Density-matrix bounds for HBF as F–B–H bends, (7e, 7o)

The model geometry is Cs, with these bond lengths in Å: B–F 1.30; B–H 1.22. Angle: H–B–F 121°. From there the angle F–B–H is set to θ = 90°, 105°, 120°, 135°, 150°, 165° and 180°. At each point H is the Coulomb Hamiltonian of 7 electrons in the 7 natural orbitals of a ²A′ CASSCF/STO-3G solution, with 4 inner orbitals (4 a′) kept full. This finite model is defined by its integrals in double precision, and its lower bounds say nothing about the continuum.

Orbitals at 120° (Cs labels; main atomic weights):
1 (a′): σ(B–F); F 2p 63%, B 2s 22%
2 (a′): σ(B–H); H 1s 42%, B 2p 33%
3 (a″): π(B–F); F 2p 86%, B 2p 14%
4 (a′): on B; B 2p 63%, B 2s 30%
5 (a″): π*(B–F); B 2p 86%, F 2p 14%
6 (a′): σ*(B–F, B–H); B 2p 37%, B 2s 31%, F 2p 13%
7 (a′): σ*(B–H); B 2p 53%, H 1s 37%

E(θ) is H's lowest doublet eigenvalue, in millihartree (mEh) from −122.941 hartree. The correlation energy will mean its depth below Φ, the high-spin determinant of these orbitals with most weight in that state. How do the lower bounds hold up along this path, and what do they prove about its shape?

Energy bounds are rounded outwards (lower ones down, upper ones up). The gaps and percentages that follow come from the printed numbers.

⟨H⟩ is linear in the one- and two-electron density matrices (the moments), so its minimum under conditions that every state obeys is a lower bound, here certified in interval arithmetic. The minimizing moments are called the optimum. With annihilators a, occupations n = a†a and their total N, ⟨B†B⟩ ≥ 0 for any linear combination B of monomials aa (D), a†a† (Q) or a†a (G). For aaa (T1) or a†aa (T2), the three-electron terms cancel in ⟨B†B + BB†⟩ ≥ 0. With S_z = S = 1/2, the sum rules are ⟨X(N↑ − 4)⟩ = ⟨X(N↓ − 3)⟩ = ⟨XS₊⟩ = 0 for X = 1 or a†a.

Full CI gives the trial state Ψ (²A′), which is numerically exact, so the gaps below are the lower bounds' own slack.
θ | natural occupations | weight of Φ | correlation energy | E ≤
90° | 1.98 1.97 1.96 1.00 0.04 0.03 0.02 | 0.95 | 69.3 | −29.908
105° | 1.98 1.97 1.97 1.00 0.04 0.02 0.02 | 0.96 | 64.9 | −56.044
120° | 1.98 1.97 1.97 1.00 0.04 0.02 0.02 | 0.96 | 62.7 | −62.761
135° | 1.98 1.97 1.97 1.00 0.03 0.03 0.02 | 0.96 | 62.2 | −55.422
150° | 1.98 1.97 1.97 1.00 0.03 0.03 0.02 | 0.96 | 63.2 | −38.129
165° | 1.98 1.97 1.97 1.00 0.04 0.03 0.02 | 0.95 | 65.8 | −16.782
180° | 1.98 1.97 1.96 1.00 0.05 0.03 0.02 | 0.95 | 68.4 | −5.270

Lower bounds, with each gap as a share of the correlation energy:
θ | DQ | DQG | DQG+T1 | DQG+T1+T2
90° | −198.7 (244%) | −39.08 (13%) | −32.24 (3.4%) | −30.115 (0.30%)
105° | −207.9 (234%) | −65.24 (14%) | −58.21 (3.3%) | −56.223 (0.28%)
120° | −208.5 (232%) | −72.20 (15%) | −64.92 (3.4%) | −62.932 (0.27%)
135° | −200.3 (233%) | −65.01 (15%) | −57.65 (3.6%) | −55.594 (0.28%)
150° | −183.6 (230%) | −47.66 (15%) | −40.45 (3.7%) | −38.309 (0.28%)
165° | −160.3 (218%) | −25.91 (14%) | −19.20 (3.7%) | −16.971 (0.29%)
180° | −144.2 (203%) | −13.49 (12%) | −7.54 (3.3%) | −5.447 (0.26%)
mean seconds | 0.4 | 0.6 | 1.2 | 9.6

Next is the DQG optimum, uncertified. An eigenvalue is the least value of a condition's mean square over B with coefficients of norm 1 (– if above −10⁻⁵).
θ | DQG gap | largest difference from Ψ's occupations | T1 eigenvalue | T2 eigenvalue | gap closed by T1
90° | 9.172 | 0.012 | −0.012 | −0.016 | 75%
105° | 9.196 | 0.012 | −0.011 | −0.016 | 76%
120° | 9.439 | 0.013 | −0.011 | −0.016 | 77%
135° | 9.588 | 0.015 | −0.011 | −0.016 | 77%
150° | 9.531 | 0.018 | −0.011 | −0.015 | 76%
165° | 9.128 | 0.024 | −0.010 | −0.014 | 74%
180° | 8.22 | 0.036 | −0.0078 | −0.013 | 72%

At 120°, Ψ has the leading weights |2221000⟩ 0.958, |2201200⟩ 0.0064, |1211110⟩ 0.0056 (digits are occupations of that point's natural orbitals, in order). The DQG optimum violates T2, for example on orbitals 3 [π(B–F)], 4 [on B] and 5 [π*(B–F)]. Take B₁ = a†₄↑a₅↓a₄↓ and B₂ = a†₅↑a₅↓a₃↓ (braces are anticommutators).
rounded mean of | Ψ | DQG
{B₁†, B₁} = (1−n₄↑)n₄↓n₅↓ + n₄↑(1−n₄↓)(1−n₅↓) = n₄↑ − n₄↑n₄↓ − n₄↑n₅↓ + n₄↓n₅↓ | 0.9762 | 0.9753
{B₂†, B₂} = n₃↓(1−n₅↑)n₅↓ + (1−n₃↓)n₅↑(1−n₅↓) | 0.0029 | 0.0010
{B₁†, B₂} = −[n₅↓ + (1−n₅↓)]a†₄↓a†₅↑a₄↑a₃↓ = −a†₄↓a†₅↑a₄↑a₃↓ | −0.0437 | −0.0535
In the last column the cross term's size exceeds the Cauchy–Schwarz limit √(0.9753×0.0010) = 0.0312. For B = B₁ + 13B₂, ⟨B†B + BB†⟩ = 0.9753 + 169×0.0010 − 26×0.0535 = −0.2467, against 0.3301 in Ψ. Alone, this 2×2 block gives E ≥ −72.16, closing 0.4% of the gap.

That optimum also violates T1, for example on orbitals 1 [σ(B–F)], 3 [π(B–F)] and 5 [π*(B–F)]. For B = a₅↓a₃↓a₁↓, {B†, B} = n₁↓n₃↓n₅↓ + (1−n₁↓)(1−n₃↓)(1−n₅↓) = 1 − n₁↓ − n₃↓ − n₅↓ + n₁↓n₃↓ + n₁↓n₅↓ + n₃↓n₅↓ has the mean 0.0017 in Ψ, but −0.0013 in that optimum. Alone, this inequality gives E ≥ −72.17, closing 0.3% of the gap.

At 135°, where the DQG gap is largest in mEh, Ψ has the leading weights |2221000⟩ 0.959, |2201200⟩ 0.0059, |1211110⟩ 0.0056. The DQG optimum violates T1, for example on orbitals 1 [σ(B–F)], 3 [π(B–F)] and 5 [π*(B–F)]. For B = a₅↓a₃↓a₁↓, {B†, B} = n₁↓n₃↓n₅↓ + (1−n₁↓)(1−n₃↓)(1−n₅↓) = 1 − n₁↓ − n₃↓ − n₅↓ + n₁↓n₃↓ + n₁↓n₅↓ + n₃↓n₅↓ has the mean 0.0019 in Ψ, but −0.0015 in that optimum. Alone, this inequality gives E ≥ −64.96, closing 0.5% of the gap.

That optimum also violates T2, for example on orbitals 3 [π(B–F)], 4 [on B] and 5 [π*(B–F)]. Take B₁ = a†₄↑a₅↓a₄↓ and B₂ = a†₅↑a₅↓a₃↓.
rounded mean of | Ψ | DQG
{B₁†, B₁} = (1−n₄↑)n₄↓n₅↓ + n₄↑(1−n₄↓)(1−n₅↓) = n₄↑ − n₄↑n₄↓ − n₄↑n₅↓ + n₄↓n₅↓ | 0.9778 | 0.9744
{B₂†, B₂} = n₃↓(1−n₅↑)n₅↓ + (1−n₃↓)n₅↑(1−n₅↓) | 0.0026 | 0.0008
{B₁†, B₂} = −[n₅↓ + (1−n₅↓)]a†₄↓a†₅↑a₄↑a₃↓ = −a†₄↓a†₅↑a₄↑a₃↓ | −0.0401 | −0.0503
In the last column the cross term's size exceeds the Cauchy–Schwarz limit √(0.9744×0.0008) = 0.0279. For B = B₁ + 13B₂, ⟨B†B + BB†⟩ = 0.9744 + 169×0.0008 − 26×0.0503 = −0.1982, against 0.3746 in Ψ. Alone, this 2×2 block gives E ≥ −64.98, closing 0.3% of the gap.

At 180°, Ψ has the leading weights |2221000⟩ 0.949, |2211100⟩ 0.011, |2201200⟩ 0.0067. The DQG optimum violates T1, for example on orbitals 2 [π(B–F)] and 4 [B 2pπ]. For B = a₄↓a₄↑a₂↑, {B†, B} = n₂↑n₄↑n₄↓ + (1−n₂↑)(1−n₄↑)(1−n₄↓) = 1 − n₂↑ − n₄↑ − n₄↓ + n₂↑n₄↑ + n₂↑n₄↓ + n₄↑n₄↓ has the rounded mean 0.000 in Ψ, but −0.002 in that optimum. Alone, this inequality gives E ≥ −13.47, closing 0.2% of the gap.

One point's lower bound and another's upper bound enclose E(180°) − E(120°), which the trial energies put at 57.491.
conditions | at least | at most | width over that
DQG | −13.49 − (−62.761) = 49.271 | −5.270 − (−72.20) = 66.93 | 31%
DQG+T1 | −7.54 − (−62.761) = 55.221 | −5.270 − (−64.92) = 59.65 | 7.7%
DQG+T1+T2 | −5.447 − (−62.761) = 57.314 | −5.270 − (−62.932) = 57.662 | 0.61%
DQG+T1 proves that 120° is the lowest of these points in this orbital space, whereas DQG cannot rule out 105° or 135°.